Bounds on ground-state correlations in the attractive Hubbard model on the triangular tube at n = 2/3

Spin-½ electrons move on an infinite one-dimensional lattice with sites A, B and C in each cell. Each cell's bonds, with the far end's cell offset in brackets, are of two types:
  α (legs): A–A(1), B–B(1), C–C(1)
  β (rungs): A–B, A–C, B–C
Each site has four bonds.

  H = −Σ_bonds t T_ij + Σ_sites U d_i,

with T_ij = Σ_σ (c†_iσ c_jσ + h.c.), n_i = n_i↑ + n_i↓ and d_i = n_i↑ n_i↓. Here t = 1 and U = −8. There are n = 2/3 electrons per site, or 2 per cell, and e is the ground-state energy per site. What can be proved about ⟨d(A0)⟩ and ⟨S(A0)·S(B0)⟩, with S_i the spin at i, and about other local means, in any ground state averaged over the translations and point symmetries of H? Sites are named by position, so B1 is site B of cell 1.

Bounds and proved ranges are rounded outwards (lower ends down, upper ends up). Percentages and ratios come from the printed numbers.

Averaging also over spin rotations changes none of the means bounded here. The state's expectation values (moments) have the given density, and obey four more kinds of constraint. Minimizing and maximizing a mean over all symmetric moments that do so is a semidefinite program, whose dual certifies the range.

Positivity: ⟨O†O⟩ ≥ 0 for every O on one bond, and for all linear combinations of the following. Operators are taken from windows: those of radius 0 to 3, counted in bonds, around the sites A0 A1 hold 2, 8, 14 and 20 sites. The largest supplies c_i; b_i. That of radius 1 supplies S_i; {n_i, n_i²}; c_i c_i; c†_i c_j; c_i c_j; ñ_i c_j; S_i c_j; c†_i c_j c_j; S_i S_j; S_i c_l. Here a pair i, j is a bond; l is two bonds from i; ñ_i = n_i − 1; b_iσ = (2n_i,−σ − 1)c_iσ. Adjoints and all spin components are included. These involve 798 moments and give e ≥ −3.2174.

Energy: a ground state lies below every trial state. Uncorrelated sites, filled at random so as to minimize just the on-site terms, have energy −8/3. A BCS state (on-site pair amplitudes up to 0.42) gives e ≤ −3.0977. Matrix-product states of bond dimension 16, 40 and 100 give e ≤ −3.1257, −3.1512 and −3.1580. So the moments' energy is held below −3.1580.

Stationarity: ⟨[H, O]⟩ = 0 for every number-conserving O. A search among O of low degree gave 15 independent equations with no new moments, raising the bound to −3.2152. Examples follow. We write P_ij = c†_i↑ c†_i↓ c_j↓ c_j↑ + h.c., X_ij = Σ_σ (c†_iσ c_jσ + h.c.) n_i,−σ, Y_ij = Σ_σ (c†_iσ c_jσ + h.c.)(n_i,−σ − n_j,−σ)², S_ij = ½ c†_i σ c_j + h.c. (σ being the Pauli matrices) and R_kij = c†_k↑ c†_k↓ (c_i↓ c_j↑ + c_j↓ c_i↑) + h.c.
O = Σ_σ n_i,−σ c†_iσ c_jσ − h.c., with i = B0, j = A0, gives after merging equivalent terms
  4⟨d(A0)⟩ − ⟨n(A0) n(B0)⟩ + 4⟨S(A0)·S(B0)⟩ + 2⟨P(A0,B0)⟩ + ⟨X(A0,B0)⟩ − 4⟨Y(A0,B0)⟩ + 2⟨X(A0,B1)⟩ − 0.5⟨n(A0) T(B0,C0)⟩ + 2⟨S(A0)·S(B0,C0)⟩ + ⟨R(A0,B0,C0)⟩ − ⟨n(B0) T(A0,B1)⟩ + 4⟨S(B0)·S(A0,B1)⟩ + 2⟨R(B0,A0,B1)⟩ = 0.
From the best trial state's unrounded means these terms are about 1.13, −0.18, −0.09, 0.92, 0.23, −1.87, −0.02, −0.07, −0.09, 0.18, −0.02, −0.13 and 0.01, which cancel to two decimals. Without stationarity, the moments found at the lowest and highest ⟨d(A0)⟩ make it −0.65 and 0.86.
O = Σ_σ n_i,−σ c†_iσ c_jσ − h.c., with i = A2, j = A1, gives after merging equivalent terms
  4⟨d(A1)⟩ − ⟨n(A1) n(A2)⟩ + 4⟨S(A1)·S(A2)⟩ + 2⟨P(A1,A2)⟩ − 4⟨Y(A1,A2)⟩ + 2⟨X(A1,B2)⟩ + ⟨X(A0,A2)⟩ − ⟨n(A2) T(A1,B2)⟩ + 4⟨S(A2)·S(A1,B2)⟩ + 2⟨R(A2,A1,B2)⟩ − 0.5⟨n(A2) T(A1,A3)⟩ + 2⟨S(A2)·S(A1,A3)⟩ + ⟨R(A2,A1,A3)⟩ = 0.
From the best trial state's unrounded means these terms are about 1.1321, −0.2934, −0.0482, 0.5734, −1.2172, −0.0176, 0.0032, −0.0236, −0.1268, 0.0081, 0.0145, −0.0441 and 0.0453, with sum 0.0057. Without stationarity, the moments found at the lowest and highest ⟨d(A0)⟩ make it −0.62 and 0.80.

Stability: the state is a ground state of H − μN for some chemical potential μ, so ⟨O†[H − μN, O]⟩ ≥ 0. This is imposed for linear combinations of one-site operators from the window of radius 1. Since μ is unknown, they have to conserve N. For Hermitian O it is the sum rule ⟨[O, [H, O]]⟩ ≥ 0:
  O = d(A0) gives 2⟨X(A0,B0)⟩ + 2⟨X(A0,A1)⟩ ≥ 0;
  O = n(A0) gives 2⟨T(A0,B0)⟩ + 2⟨T(A0,A1)⟩ ≥ 0.

The table has the proved ranges as constraints are added, and then as some are weakened again.
constraints | ⟨d(A0)⟩ | ⟨S(A0)·S(B0)⟩ | seconds
single bonds and energy | 0.0653 to 0.3302 | −0.3747 to 0.0569 | 0.1
positivity and energy | 0.2434 to 0.3072 | −0.0453 to −0.0006 | 11
+ stationarity | 0.2528 to 0.2898 | −0.0340 to −0.0068 | 11
+ stability | 0.2528 to 0.2898 | −0.0340 to −0.0068 | 12
all four, with the mean-field ceiling −3.0977 | 0.2371 to 0.2980 | −0.0411 to 0.0000 | 9
no energy ceiling | 0.0000 to 0.3334 | −0.2259 to 0.1667 | 8
no energy ceiling and no stability | 0.0000 to 0.3334 | −0.2460 to 0.1667 | 9
For ⟨d(A0)⟩, stationarity narrows the range by 42%. With no ceiling it is 9.0 times as wide. For ⟨S(A0)·S(B0)⟩, stationarity narrows the range by 39%. With no ceiling it is 14 times as wide.

With all constraints, the proved ranges are these, beside uncertified values.
mean | bonds apart | proved range | best trial state | mean field
⟨d(A0)⟩ | 0 | 0.2528 to 0.2898 | 0.2830 | 0.2850
⟨T(A0,A1)⟩ | 1 | 0.223 to 0.631 | 0.347 | 0.384
⟨T(A0,B0)⟩ | 1 | 0.308 to 0.688 | 0.547 | 0.433
⟨T(A0,A2)⟩ | 2 | −0.213 to 0.323 | 0.023 | 0.033
⟨T(A0,B1)⟩ | 2 | −0.020 to 0.178 | 0.072 | 0.070
⟨S(A0)·S(B0)⟩ | 1 | −0.0340 to −0.0068 | −0.0219 | −0.0183
⟨S(A0)·S(A1)⟩ | 1 | −0.034 to −0.004 | −0.012 | −0.015
⟨S(A0)·S(A2)⟩ | 2 | −0.028 to 0.018 | −0.0004 | −0.0002
⟨S(A0)·S(B1)⟩ | 2 | −0.016 to 0.009 | −0.001 | −0.001
⟨n(A0) n(A1)⟩ | 1 | 0.039 to 0.689 | 0.293 | 0.428
⟨n(A0) n(B0)⟩ | 1 | 0.057 to 0.623 | 0.180 | 0.422
⟨n(A0) n(A2)⟩ | 2 | 0.000 to 1.132 | 0.465 | 0.444
⟨n(A0) n(B1)⟩ | 2 | 0.074 to 0.842 | 0.470 | 0.445
⟨P(A0,B0)⟩ | 1 | −0.015 to 0.557 | 0.459 | 0.371
⟨P(A0,A1)⟩ | 1 | −0.086 to 0.525 | 0.287 | 0.366

The sign of the spin correlation is antiferromagnetic for ⟨S(A0)·S(B0)⟩ and ⟨S(A0)·S(A1)⟩, and left open for ⟨S(A0)·S(A2)⟩ and ⟨S(A0)·S(B1)⟩. The ranges exclude none of the mean-field values. The energy itself is known to 12% of the 0.4913 gained over the uncorrelated sites: −3.2152 ≤ e ≤ −3.1580.